Testing a 2-RDM bound against second-order perturbation theory: 8 electrons in 7 orbitals of fluoroacetylene with its C1–H bond stretched to 1.20 Å

Fluoroacetylene (C₂HF, SMILES C#CF, with its heavy atoms numbered from the left), with its C1–H bond stretched from 1.05 to 1.20 Å. It lies along z. Bond lengths in Å: C1–C2 1.19. We keep 8 electrons in 7 localized RHF/6-31G* orbitals, and freeze the other 14. Filled in the mean field: 1 = σ(C1–H), 2 = px(F), 3 = πx(C1–C2), 4 = πy(C1–C2). Empty: 5 = πx*(C1–C2), 6 = πy*(C1–C2), 7 = σ*(C1–H).

H = Σ h_pq E_pq + ½ Σ (pq|rs)(E_pq E_rs − δ_qr E_ps), where E_pq = a_p†a_q + b_p†b_q, and a and b annihilate up and down electrons. Our bounds are for this finite model, defined by these rounded integrals, with h_pq = h_qp, (pq|rs) = (qp|rs) = (rs|pq) and all others zero. Repulsion integrals under 2 were replaced by their mean field. All energies are in millihartree.
h11 = −3136, h22 = −3046, h33 = −3093, h44 = −3091, h55 = −2791, h66 = −2802, h77 = −2319, h17 = −392, h23 = −59, h25 = 40, h35 = −40, h46 = −46
(11|11) = 657, (11|22) = 170, (11|33) = 370, (11|44) = 370, (11|55) = 391, (11|66) = 391, (11|77) = 629, (22|22) = 885, (22|33) = 278, (22|44) = 274, (22|55) = 327, (22|66) = 318, (22|77) = 164, (33|33) = 496, (33|44) = 455, (33|55) = 491, (33|66) = 455, (33|77) = 355, (44|44) = 496, (44|55) = 455, (44|66) = 491, (44|77) = 355, (55|55) = 515, (55|66) = 475, (55|77) = 374, (66|66) = 515, (66|77) = 374, (77|77) = 661
(13|13) = 19, (14|14) = 19, (15|15) = 33, (16|16) = 33, (17|17) = 160, (23|23) = 5, (25|25) = 30, (26|26) = 3, (34|34) = 21, (35|35) = 135, (36|36) = 14, (37|37) = 12, (45|45) = 14, (46|46) = 135, (47|47) = 12, (56|56) = 20, (57|57) = 22, (67|67) = 22
(11|17) = 24, (11|23) = −19, (11|25) = −32, (11|35) = 114, (11|46) = 114, (22|17) = 24, (22|23) = 14, (22|25) = 114, (22|35) = −77, (22|46) = −74, (33|17) = 87, (33|23) = −4, (33|25) = −32, (33|35) = −4, (33|46) = −3, (44|17) = 87, (44|23) = −3, (44|25) = −27, (44|35) = −3, (44|46) = −4, (55|17) = 95, (55|25) = −28, (55|35) = −12, (55|46) = −10, (66|17) = 95, (66|25) = −22, (66|35) = −10, (66|46) = −12, (77|17) = −22, (77|23) = −18, (77|25) = −30, (77|35) = 109, (77|46) = 109
(12|13) = −3, (12|15) = −4, (12|37) = −2, (12|57) = −3, (13|15) = 23, (13|27) = −2, (13|37) = 14, (13|57) = 18, (14|16) = 23, (14|47) = 14, (14|67) = 18, (15|27) = −3, (15|37) = 17, (15|57) = 24, (16|47) = 17, (16|67) = 24, (17|23) = −6, (17|25) = −9, (17|35) = 36, (17|46) = 36, (23|35) = −22, (23|46) = −18, (24|36) = −2, (24|45) = −2, (25|35) = −7, (25|46) = −8, (26|34) = −3, (26|56) = −2, (27|37) = −2, (27|57) = −3, (34|56) = 18, (35|46) = 107, (36|45) = 14, (37|57) = 16, (47|67) = 16

To see why a bound on the energy E of the lowest singlet is loose, we weaken the correlation. Let F = Σ ε_p n_p, where ε is the diagonal of the Fock matrix, and replace H by F + λ(H − F). Does the bound get the energy right to second order in λ, and which conditions make it do so? The variational 2-RDM (two-electron reduced density matrix) lower bound, or bootstrap, is a semidefinite program. Its unknowns are the one- and two-body moments (expectation values), and it minimizes ⟨H⟩ under conditions that the true state meets. The moments that it finds, the minimizer, need not be those of any state. They can be taken real, and averaged over spin rotations and the changes of orbitals' signs that leave H unchanged. We start with the sum rules ⟨N⟩ = 8, ⟨E_pq N⟩ = 8⟨E_pq⟩ and ⟨S²⟩ = 0, and with ⟨O†O⟩ ≥ 0 for every O that removes two electrons (the P condition), adds two (Q) or moves one (G). At each step we try further conditions, shortlist them by their results, and from that list keep the cheapest that gains at least two thirds as much as the best, as λ → 0 when we aim at weak coupling and otherwise at λ = 1. But if we aim at weak coupling and some get the second order right, we keep the cheapest of those.

For orbital 1, say, α1 = a1†a1, β1 = b1†b1, α1′ = 1 − α1, n1 = E11, m1 = 2 − n1, S1 is its spin, and z1, s1 and d1 project on zero, single and double occupation. A configuration lists the number of electrons in each orbital. The upper bound comes from a trial state, here the lowest singlet eigenvector, at −14744.856. Its main configurations, with their weights rounded down, are 2222000 93.2%, 2211110 1.9%, 2202200 1.5%, 2220020 1.4%, 0222002 0.99%, 1212101 0.20%. Numbers are computed in floating point unless they are called proved. Proved bounds are rounded outwards. Unproved energies and gains can be off by 1 in their last digit, as we round them so that they add up. Working uses the printed numbers, an expectation value given without working uses the unrounded moments, and a 0 may be a small number rounded.

The ε_p = h_pp + Σ_i [2(pp|ii) − (pi|pi)], summed over filled i, are −697, −722, −436, −437, 325, 323 and 503. The mean-field determinant has ⟨H⟩ = −14658.
Second-order perturbation theory lowers the energy by λ² times the sum over excitations of a squared matrix element divided by the rise in F. That is 4(107² − 107·14 + 14²)/1521 ≈ 26.69 for 34→56, 135²/1520 ≈ 11.99 for 44→66, 135²/1522 ≈ 11.97 for 33→55, 160²/2400 ≈ 10.67 for 11→77, 4(17² − 17·36 + 36²)/1960 ≈ 1.99 for 14→67, 4(17² − 17·36 + 36²)/1961 ≈ 1.98 for 13→57, 33²/2040 ≈ 0.53 for 11→66, 33²/2044 ≈ 0.53 for 11→55 and 1.16 for the rest, which add up to 67.51.

At λ = 1, ½ and ¼, the lowest singlet's energy less the determinant's, divided by λ², is −86.856, −75.202 and −71.064. The gaps that P, Q and G leave, divided by λ², are 6.746, 3.851 and 3.034. Their limit as λ → 0 comes from another semidefinite program, for the first- and second-order changes in the moments, and is 2.519. It isn't zero, so P, Q and G get even the second-order energy wrong.

Step 1. We aim at weak coupling, and look at λ = ¼, with the lowest eigenvector there as the trial state. We show a few of the moments, rounded, in units of 10⁻⁵. We mostly pick ones that differ a lot from the trial state's, or that a test below depends on.
moment | meaning | trial state | minimizer
z1 | σ(C1–H) empty | 37 | 46
m1m3 | holes in σ(C1–H) times holes in πx(C1–C2) | 7 | 67
m3n7 | holes in πx(C1–C2) times electrons in σ*(C1–H) | 8 | 64
S1·S7 | spin correlation of σ(C1–H) and σ*(C1–H) | −6 | −3
E71² | a pair from σ(C1–H) to σ*(C1–H) | −3650 | −4021
E41E76 | electrons from σ(C1–H) to πy(C1–C2) and from πy*(C1–C2) to σ*(C1–H) | −87 | −116
E53E64 | electrons from πx(C1–C2) to πx*(C1–C2) and from πy(C1–C2) to πy*(C1–C2) | −6715 | −6945
Against the trial state, the minimizer changes the terms of H that move no electrons by +0.206. Among the others, it saves most on moving a pair from σ(C1–H) to σ*(C1–H) (−0.148), then two electrons from πx(C1–C2) and πy(C1–C2) to πx*(C1–C2) and πy*(C1–C2) (−0.114).
With K = n5 + n6 + n7 electrons excited, ⟨K(K − 1)⟩/⟨K⟩ would be 1 for double excitations alone. It is 1.00 in the trial state and 1.42 in the minimizer, whose excitations come in larger bunches.

To leading order, a double excitation's probability is the square of its amplitude, the moment that moves two electrons from given filled to given empty spin orbitals. So the sum of those squares, divided by half the number of excited electrons, should be at most 1 to that order. It is 0.999 in the trial state and 1.045 in the minimizer, which gets more amplitude than it pays for in excited electrons.

To find the numbered tests, we scan thousands of simple inequalities at the minimizer, and pick a few that it breaks, favouring short ones with a large estimated gain.

Erdahl's T2 condition is ⟨O†O + OO†⟩ ≥ 0 for any sum O of products of a creator followed by two annihilators. The three-body terms cancel.
(1) This tests the amplitude for moving two electrons from σ(C1–H) and πy*(C1–C2) to πy(C1–C2) and σ*(C1–H) with the T2 operators u = b1†a1a7, v = b3†a1a5 and w = b4†a1a6, writing (u,v) for ⟨u†v + vu†⟩.
(u,u) = ⟨α1β1′α7 + α1′β1α7′⟩ = ⟨½ m1 − z1 + ⅔ S1·S7⟩ = ½(95) − 46 + ⅔(−3) = −0.5, which is already impossible
(v,v) = ⟨α1β3′α5 + α1′β3α5′⟩ = ⟨½ m1 − ¼ m1m3 − ¼ m1n5 + ¼ m3n5 + ⅓ S1·S3 + ⅓ S1·S5 + ⅓ S3·S5⟩ = ½(95) − ¼(67) − ¼(65) + ¼(367) + ⅓(−4) + ⅓(3) + ⅓(−90) ≈ 76
(w,w) = ⟨α1β4′α6 + α1′β4α6′⟩ = ⟨½ m1 − ¼ m1m4 − ¼ m1n6 + ¼ m4n6 + ⅓ S1·S4 + ⅓ S1·S6 + ⅓ S4·S6⟩ = ½(95) − ¼(44) − ¼(55) + ¼(368) + ⅓(0) + ⅓(1) + ⅓(−90) ≈ 85
(u,v) = ⟨−a7†b3†b1a5⟩ = ⟨−⅓ E31E75 − ⅙ E71E35⟩ = −⅓(−114) − ⅙(100) ≈ 21.3
(u,w) = ⟨−a7†b4†b1a6⟩ = ⟨−⅓ E41E76 − ⅙ E71E46⟩ = −⅓(−116) − ⅙(101) ≈ 21.8
(v,w) = ⟨−a6†b3†b4a5⟩ = ⟨−⅓ E34E65 − ⅙ E64E35⟩ = −⅓(−209) − ⅙(339) ≈ 13.2
For O = 7u − v − w, (O,O) = 49(−0.5) + 76 + 85 − 14(21.3) − 14(21.8) + 2(13.2) = −440.5, which is impossible. The trial state gives 26.3.

(2) An odd number of electrons in σ*(C1–H) leaves a net spin. With Y = n7 − 1 and T = 2 S1 + S7, Y + 2Tz is odd, so its square is at least 1, and averaging over rotations gives 3Y² + 4T² ≥ 3.
⟨Y²⟩ = ⟨1 − n7 + 2 d7⟩ = 100000 − 94 + 2(43) = 99992
⟨T²⟩ = ⟨3 s1 + ¾ s7 + 4 S1·S7⟩ = 3(2) + ¾(8) + 4(−3) = 0
⟨3Y² + 4T² − 3⟩ = 3(99992) + 4(0) − 300000 = −24, which is impossible. The trial state gives 67.

T1 is like T2, but for products of three annihilators. T2′ extends T2 by letting each of its two squares add its own single annihilators, on any of the same orbitals, to O. Braces limit O to some orbitals. Three sets in braces give the orbitals for each of O's three factors. Doublet or quartet limits O to that spin. Three-positivity is ⟨O†O⟩ ≥ 0 for every O with terms of degree one and three, with the three-body moments as new unknowns.
A condition's cost is its number of Lagrange multipliers: one for an equation or inequality, and r(r + 1)/2 for each spin block with r rows, which makes 3724 for P, Q and G.
Several candidates are chosen in advance, with each factor on all the filled or all the empty orbitals. They include two blocks of T2′ that we already expect, together, to get the second order right. To search for good orbitals for another condition, we estimate the gains of many choices at the λ that we look at, solve with up to three of the most promising, and list the best at that λ. Other candidates may just take the orbitals of a numbered test. In all we solve with 18 conditions, and list 13.
condition | cost | gap/λ² at 1 | at ½ | at ¼ | as λ → 0
(2) for every choice of orbitals | 42 | 6.661 | 3.818 | 2.970 | 2.413
T2 on {1,3,4}†{1}{5,6,7} | 216 | 4.707 | 2.219 | 1.684 | 1.477
T2′ on {1,3}†{1,3}{5,7} | 336 | 5.468 | 2.675 | 1.996 | 1.638
quartet T1 | 630 | 6.697 | 3.841 | 3.028 | 2.512
T1 on {1,2,3,4}{5,6,7}{5,6,7} | 744 | 4.089 | 2.033 | 1.569 | 1.389
three-positivity on {1,4,7} | 1094 | 6.360 | 3.431 | 2.603 | 2.135
quartet T2 on {1,3,4,6,7} | 1275 | 4.836 | 2.131 | 1.478 | 1.163
T2 on {5,6,7}†{1,2,3,4}{1,2,3,4} | 1347 | 6.746 | 3.851 | 3.034 | 2.519
T2′ on {1,2,3,4}†{5,6,7}{5,6,7} | 1353 | 3.530 | 1.065 | 0.457 | 0.098
T2′ on {5,6,7}†{1,2,3,4}{1,2,3,4} | 2124 | 4.065 | 1.444 | 0.810 | 0.371
doublet T2 on {1,4,6,7}†{1,3,5}{1,4,6} | 2346 | 4.708 | 2.254 | 1.702 | 1.449
T2 on {5,6,7}†{1,2,3,4}{5,6,7} | 3294 | 4.494 | 1.930 | 1.306 | 1.005
T2′ on {1,2,3,4}†{5,6,7}{5,6,7} plus T2′ on {5,6,7}†{1,2,3,4}{1,2,3,4} | 3477 | 3.470 | 1.028 | 0.414 | 0.000
The cheapest that gets the second order right, to these digits, is T2′ on {1,2,3,4}†{5,6,7}{5,6,7} plus T2′ on {5,6,7}†{1,2,3,4}{1,2,3,4}. We keep T2′ on {1,2,3,4}†{5,6,7}{5,6,7} plus T2′ on {5,6,7}†{1,2,3,4}{1,2,3,4}.

Step 2. We aim at full strength, and look at λ = 1. The unit is now 10⁻⁴.
moment | meaning | trial state | minimizer
z1 | σ(C1–H) empty | 112 | 125
m1m3 | holes in σ(C1–H) times holes in πx(C1–C2) | 37 | 237
m1m4 | holes in σ(C1–H) times holes in πy(C1–C2) | 36 | 232
S1·S4 | spin correlation of σ(C1–H) and πy(C1–C2) | −15 | −40
E53E64 | electrons from πx(C1–C2) to πx*(C1–C2) and from πy(C1–C2) to πy*(C1–C2) | −2654 | −2818
Against the trial state, the minimizer changes the terms of H that move no electrons by +6.55. Among the others, it saves most on moving two electrons from πx(C1–C2) and πy(C1–C2) to πx*(C1–C2) and πy*(C1–C2) (−3.14).
⟨K(K − 1)⟩/⟨K⟩ is 1.64, against 1.12 in the trial state.

(3) The spin of σ(C1–H) can't pair fully with πx(C1–C2) and πy(C1–C2) at once. They have spin j ≤ 1, and its product with a spin ½ is at least −(j + 1)/2. So S1·(S3 + S4) ≥ −s1.
⟨s1 + S1·S3 + S1·S4⟩ = 51 + (−34) + (−40) = −23, which is impossible. The trial state gives 12.3.

(4) An odd number of electrons in σ(C1–H), πx(C1–C2) and σ*(C1–H) leaves a net spin. With Y = m1 − m3 − n7 + 1 and T = S1 + S3 + S7, Y + 2Tz is odd, so 3Y² + 4T² ≥ 3.
⟨Y²⟩ = ⟨1 + 3 m1 − m3 − n7 + 2 z1 + 2 z3 + 2 d7 − 2 m1m3 − 2 m1n7 + 2 m3n7⟩ = 10000 + 3(302) − 609 − 276 + 2(125) + 2(190) + 2(130) − 2(237) − 2(534) + 2(125) = 9619
⟨T²⟩ = ⟨¾ s1 + ¾ s3 + ¾ s7 + 2 S1·S3 + 2 S1·S7 + 2 S3·S7⟩ = ¾(51) + ¾(228) + ¾(17) + 2(−34) + 2(−6) + 2(3) = 148
⟨3Y² + 4T² − 3⟩ = 3(9619) + 4(148) − 30000 = −551, which is impossible. The trial state gives 258. Mixing in 551/809 ≈ 68% of the trial state would repair it, so alone it can close at most that much of the gap.

We can ask that a few orbitals have a positive reduced density matrix, with only the electron numbers and spins that the other orbitals can complete. Its higher moments are new unknowns, shared with any other condition on those orbitals.
We solve with 10 conditions, and list 7.
condition | cost | gap/λ² at 1 | at ½ | at ¼ | as λ → 0
(4) alone | 1 | 3.421 | 1.021 | 0.412 | 0.000
density matrix of {1,3,4} | 105 | 3.454 | 1.022 | 0.412 | 0.000
density matrix of {1,3,5,7} | 902 | 2.492 | 0.722 | 0.284 | 0.000
T1 on {4,5,6,7}{1,3,4,6,7}{1,3,5,6,7} | 2556 | 1.448 | 0.362 | 0.126 | 0.000
T2 on {5,6,7}†{1,2,3,4}{5,6,7} | 3294 | 2.824 | 0.765 | 0.290 | 0.000
quartet T2 on {1,3,4,5,6,7} | 4095 | 1.723 | 0.356 | 0.120 | 0.000
T2 on {1,2,3,4}†{1,2,3,4}{5,6,7} | 5832 | 2.725 | 0.678 | 0.239 | 0.000
We keep T1 on {4,5,6,7}{1,3,4,6,7}{1,3,5,6,7}.

In one more step we find no promising test that differs much from the earlier ones. We solve with 7 conditions, but the one that we would keep narrows the gap at λ = 1 by only 7%. We stop without it.

At λ = 1 the gap is now 1.448, and the error in the second-order energy has gone from 2.519 to 0.000. Leaving out each addition in turn would lose 0.978 and 2.022 at λ = 1. For comparison, P, Q and G would leave 2.098 with all of T1 at a cost of 6958, or 0.555 with all of T2′ at a cost of 74781.

For the conditions that we kept, the Lagrange multipliers write H as a constant plus terms with nonnegative expectation values (a sum-of-squares certificate, too long to print). Rounding them and the trial state, checking in exact arithmetic and rounding the result outwards proves −14746.304 ≤ E ≤ −14744.855.
Evaluating the certificate in the trial state shows where the remaining gap is, rounded so as to add up: 0.017 in P, 0.170 in Q, 0.753 in G, 0.197 in T2′ on {1,2,3,4}†{5,6,7}{5,6,7} plus T2′ on {5,6,7}†{1,2,3,4}{1,2,3,4} and 0.311 in T1 on {4,5,6,7}{1,3,4,6,7}{1,3,5,6,7}.